Local energies for the spin-1/2 XXZ model on a graph of eight sites and twelve bonds

The bonds ⟨ij⟩ are 1–2, 1–3, 2–4, 3–4, 3–5, 3–6, 3–7, 4–6, 4–7, 4–8, 5–8, 6–7. H = Σ J [Δ SᵢᶻSⱼᶻ − SᵢˣSⱼˣ − SᵢʸSⱼʸ], in the sector whose total Sᶻ is N below its maximum. Enclose the lowest eigenvalue E₀ for
  (a) N = 4; J = 4; Δ = 1
  (b) N = 4; J = 16 on 3–4, 4 on 1–3, 2–4, 3–5, 4–8, 6–7 and 8 elsewhere; Δ = 1

Bounds are rounded outwards (lower ones down, upper ones up). Percentages come from the rounded numbers as printed.

(a) No off-diagonal element is positive, so by Perron–Frobenius some ground state is nonnegative and has every symmetry. Up to the site permutations (6 7), (1 5)(2 8) and (1 2)(3 4)(5 8), and flipping all spins, the amplitudes (with their weights) are ψ₁ on ↓↓↓↓↑↑↑↑ (4), ψ₂ on ↓↓↓↑↓↑↑↑ (8), ψ₃ on ↓↓↓↑↑↓↑↑ (8), ψ₄ on ↓↓↓↑↑↑↑↓ (8), ψ₅ on ↓↓↑↑↓↓↑↑ (16), ψ₆ on ↓↓↑↑↓↑↑↓ (2), ψ₇ on ↓↑↓↓↓↑↑↑ (4), ψ₈ on ↓↑↓↓↑↑↑↓ (4), ψ₉ on ↓↑↓↑↓↓↑↑ (4), ψ₁₀ on ↓↑↓↑↑↓↑↓ (8), ψ₁₁ on ↓↑↑↓↓↓↑↑ (4). The weight w counts the configurations that share an amplitude. H is symmetric for the squared norm Σ wψ², and ⟨H⟩ = Σ wψ(Hψ)/Σ wψ². On the amplitudes, H acts as
  (Hψ)₁ = −8ψ₃ − 4ψ₄
  (Hψ)₂ = 2ψ₂ − 4ψ₄ − 4ψ₅ − 2ψ₇
  (Hψ)₃ = −4ψ₁ − 4ψ₃ − 4ψ₅
  (Hψ)₄ = −2ψ₁ − 4ψ₂ − 2ψ₄ − 4ψ₅ − 2ψ₆ − 2ψ₈
  (Hψ)₅ = −2ψ₂ − 2ψ₃ − 2ψ₄ − 6ψ₅ − 2ψ₁₀ − 2ψ₁₁
  (Hψ)₆ = −8ψ₄ + 4ψ₆
  (Hψ)₇ = −4ψ₂ − 4ψ₇ − 4ψ₈ − 4ψ₉ − 4ψ₁₁
  (Hψ)₈ = −4ψ₄ − 4ψ₇ − 4ψ₈ − 8ψ₁₀
  (Hψ)₉ = −4ψ₇ − 2ψ₉ − 4ψ₁₀ − 2ψ₁₁
  (Hψ)₁₀ = −4ψ₅ − 4ψ₈ − 2ψ₉ − 8ψ₁₀ − 2ψ₁₁
  (Hψ)₁₁ = −8ψ₅ − 4ψ₇ − 2ψ₉ − 4ψ₁₀ − 10ψ₁₁
The row sums are −12, −8, −12, −16, −16, −4, −20, −20, −12, −20, −28, so E₀ ≥ −28 (Gershgorin).

For any positive ψ, the lowest level is a weighted average of the entry-by-entry ratios Hψ/ψ, as the overlap of ψ with that nonnegative ground state shows. So the least ratio is a lower bound (Barta), while ⟨H⟩ is an upper bound. ψ = (1, 1, 1, 2, 2, 1, 3, 3, 2, 3, 5) gives Hψ = (−16, −20, −16, −26, −36, −12, −56, −56, −38, −58, −94), with ratios of about −16, −20, −16, −13, −18, −12, −18.67, −18.67, −19, −19.33, −18.8. The least gives E₀ ≥ −20, and ⟨H⟩ = (−64 − 160 − 128 − 416 − 1152 − 24 − 672 − 672 − 304 − 1392 − 1880)/(4 + 8 + 8 + 32 + 64 + 2 + 36 + 36 + 16 + 72 + 100) = −1144/63 ≤ −18.1587.

ψ = (3, 4, 3, 5, 7, 2, 12, 12, 8, 12, 19) gives Hψ = (−44, −64, −52, −88, −128, −32, −220, −212, −150, −226, −358), with ratios of about −14.67, −16, −17.33, −17.6, −18.29, −16, −18.33, −17.67, −18.75, −18.83, −18.84. The least gives E₀ ≥ −358/19 ≥ −18.8422, and ⟨H⟩ = (−528 − 2048 − 1248 − 3520 − 14336 − 128 − 10560 − 10176 − 4800 − 21696 − 27208)/(36 + 128 + 72 + 200 + 784 + 8 + 576 + 576 + 256 + 1152 + 1444) ≤ −18.3960.

Hence −18.8422 ≤ E₀ ≤ −18.3960, a gap of 4.3% of the trial energy's depth below the best unsymmetrized configuration (at −8). Numerically (uncertified) E₀ ≈ −18.4374, so the lower bound has 91% of the slack.

(b) Now
  (Hψ)₁ = ψ₁ − 16ψ₃ − 4ψ₄
  (Hψ)₂ = −ψ₂ − 12ψ₄ − 8ψ₅ − 2ψ₇
  (Hψ)₃ = −8ψ₁ − 11ψ₃ − 4ψ₅
  (Hψ)₄ = −2ψ₁ − 12ψ₂ − 5ψ₄ − 8ψ₅ − 2ψ₆ − 2ψ₈
  (Hψ)₅ = −4ψ₂ − 2ψ₃ − 4ψ₄ − 5ψ₅ − 2ψ₁₀ − 2ψ₁₁
  (Hψ)₆ = −8ψ₄ + 13ψ₆
  (Hψ)₇ = −4ψ₂ − 7ψ₇ − 8ψ₈ − 8ψ₉ − 8ψ₁₁
  (Hψ)₈ = −4ψ₄ − 8ψ₇ − 7ψ₈ − 16ψ₁₀
  (Hψ)₉ = −8ψ₇ − 7ψ₉ − 8ψ₁₀ − 8ψ₁₁
  (Hψ)₁₀ = −4ψ₅ − 8ψ₈ − 4ψ₉ − 19ψ₁₀ − 4ψ₁₁
  (Hψ)₁₁ = −8ψ₅ − 8ψ₇ − 8ψ₉ − 8ψ₁₀ − 15ψ₁₁
The row sums are −19, −23, −23, −31, −19, 5, −35, −35, −31, −39, −47, so E₀ ≥ −47.

ψ = (1, 1, 1, 1, 1, 1, 4, 4, 4, 4, 5) gives Hψ = (−19, −29, −23, −37, −33, 5, −136, −128, −132, −148, −179), with ratios −19, −29, −23, −37, −33, 5, −34, −32, −33, −37, −35.8. The least gives E₀ ≥ −37, and ⟨H⟩ = (−76 − 232 − 184 − 296 − 528 + 10 − 2176 − 2048 − 2112 − 4736 − 3580)/(4 + 8 + 8 + 8 + 16 + 2 + 64 + 64 + 64 + 128 + 100) = −7979/233 ≤ −34.2446.

ψ = (1, 4, 1, 4, 4, 1, 14, 14, 14, 16, 19) gives Hψ = (−31, −112, −35, −132, −124, −19, −490, −482, −490, −564, −669), with ratios of about −31, −28, −35, −33, −31, −19, −35, −34.43, −35, −35.25, −35.21. The least gives E₀ ≥ −141/4 = −35.25, and ⟨H⟩ = (−124 − 3584 − 280 − 4224 − 7936 − 38 − 27440 − 26992 − 27440 − 72192 − 50844)/(4 + 128 + 8 + 128 + 256 + 2 + 784 + 784 + 784 + 2048 + 1444) ≤ −34.7086.

Hence −35.25 ≤ E₀ ≤ −34.7086, a gap of 2.5% of the trial energy's depth below the best unsymmetrized configuration (at −13). Numerically E₀ ≈ −34.8056, so the lower bound has 82% of the slack.